First hole band in a continuum model of WSe₂/WS₂ at 2°

Take a moiré period of 6.3 nm and a mass of 0.43 mₑ, rounded so that a wave p = (h, j), in reciprocal vectors 60° apart, costs 118|p|² = 118(h² + hj + j²) meV. Summing over g = (1, 0), (−1, 1), (0, −1), and with illustrative couplings, one valley's holes see −10 Σ cos(g·r + 15°). K is (1/3, 1/3). With bands E₁(k) ≤ E₂(k) ≤ …, bound the first one's width W and the gap Δ = min E₂ − max E₁.

Bounds not marked as approximate are rounded outwards (lower ones down, upper ones up), scaled squared distances up and margins down. Percentages and bounds on W and Δ come from the printed numbers.

The potential is at least −29, so H ≥ 118|p|² − 29. Using that on the waves beyond a cutoff, in the Schur complement, gives a lower matrix to set against Ritz's. At Γ and ±K, combine each wave with its turns by 120°, which takes (1, 0) to (−1, 1), and by 240°, weighted by 1, ωᵐ and ω²ᵐ, with ω = exp(2πi/3). H conserves this rotation index m, and the waves with |p|² ≤ 1/3 give these small matrices:

k | m | diagonal entry | lowest level ≤ | with more waves
Γ | 0 | 0 | 0 | [−1.4, −1.3]
Γ | 1 | – | – | [112.6, 112.7]
Γ | 2 | – | – | [112.6, 112.7]
K | 0 | 118/3 − 10 cos 15° ≈ 29.67 | 29.7 | [28.7, 28.8]
K | 1 | 118/3 − 10 cos 135° ≈ 46.404 | 46.5 | [45.7, 45.8]
K | 2 | 118/3 − 10 cos 255° ≈ 41.92 | 42.0 | [41.6, 41.7]

Time reversal gives −K the levels of K, with m = 1 and 2 exchanged. In the whole zone |k| ≤ 1/√3, and one lower matrix serves for all levels below 110 if the omitted waves lie higher:

waves | omitted waves at least | upper − lower for E₁ and E₂ at the corners
13 | 118(√4 − 1/√3)² − 29 ≈ 210 | up to about 0.28
19 | 118(√7 − 1/√3)² − 29 ≈ 476 | up to about 0.00056

The symmetry k → −k, the rotations and a mirror with complex conjugation leave 1/12 of the zone, a triangle with corners Γ = (0, 0), M = (1/2, 0) and K = (1/3, 1/3). Cut it into cells, and let μ ≤ E₁ be the lower matrix's least eigenvalue. For any point c, μ − 118|k − c|² is concave in k, so its least value at the corners bounds the whole cell. With rounded entries, four triangles give E₁ ≥ −1.6:

corners | μ there | c | 118 × squared distance to c | least difference
Γ, (1/4, 0), (1/12, 1/12) | −1.4, 5.8, 1.0 | Γ | 0, 7.4, 2.5 | −1.6
(1/12, 1/12), (1/4, 0), (1/6, 1/6) | 1.0, 5.8, 8.1 | (1/12, 1/12) | 0, 2.5, 2.5 | 1.0
(1/6, 1/6), M, K | 8.1, 22.7, 28.7 | (1/6, 1/6) | 0, 9.9, 9.9 | 8.1
(1/4, 0), M, (1/6, 1/6) | 5.8, 22.7, 8.1 | (0.25, 0.01) | 0.1, 7.1, 2.2 | 5.7

From above, freeze each cell's lowest state at its centre. Its energy is convex in k, so the corners prove E₁ ≤ 34.0:

corners | frozen state's energy there
Γ, M, (1/6, 1/6) | −0.9, 27.4, 8.3
(1/6, 1/6), (1/3, 1/12), (1/4, 1/4) | 8.4, 15.2, 19.8
(1/4, 1/4), (1/3, 1/12), K | 19.8, 15.8, 34.0
(1/3, 1/12), M, K | 17.1, 24.3, 33.1

E₂ is bounded from below like E₁, after adding to the lower matrix a large multiple of the projector on the centre's lowest state, which has rank one. Conversely, E₁ ≤ −1.3448 at Γ, E₁ ≥ 28.7133 at K and E₂ ≤ 33.8747 at M, so Δ ≤ 5.1614 and W ≥ 30.0581. The slack is the distance to that, as a share of it. Now bisect the worst cell repeatedly, each half keeping its parent's bound if that is better. Here the corner values and distances aren't rounded.

triangles, at most | min E₁ ≥ | max E₁ ≤ | min E₂ ≥ | W ≤ | slack | time
4 | −1.4 | 34.0 | 30.2 | 35.4 | 18% | 52 ms
16 | −1.35 | 28.97 | 33.59 | 30.32 | 0.87% | 0.2 s
64 | −1.3466 | 28.7138 | 33.8744 | 30.0604 | 0.0077% | 0.7 s

So 30.0581 ≤ W ≤ 30.0604 and 5.1606 ≤ Δ ≤ 5.1614 meV. The band is isolated, with Δ/W ≥ 0.17, and has m = 0, 0 and 0 at Γ, K and −K.

As the amplitude varies from its 10 meV, these are the lowest state's m and the least margin by which it lies below the next:

amplitude | Γ | K | −K
2 | 0, by 116 | 0, by 2.4 | 0, by 2.4
6 | 0, by 112 | 0, by 7.6 | 0, by 7.6
20 | 0, by 106 | 0, by 26 | 0, by 26
60 | 0, by 126 | 0, by 86 | 0, by 86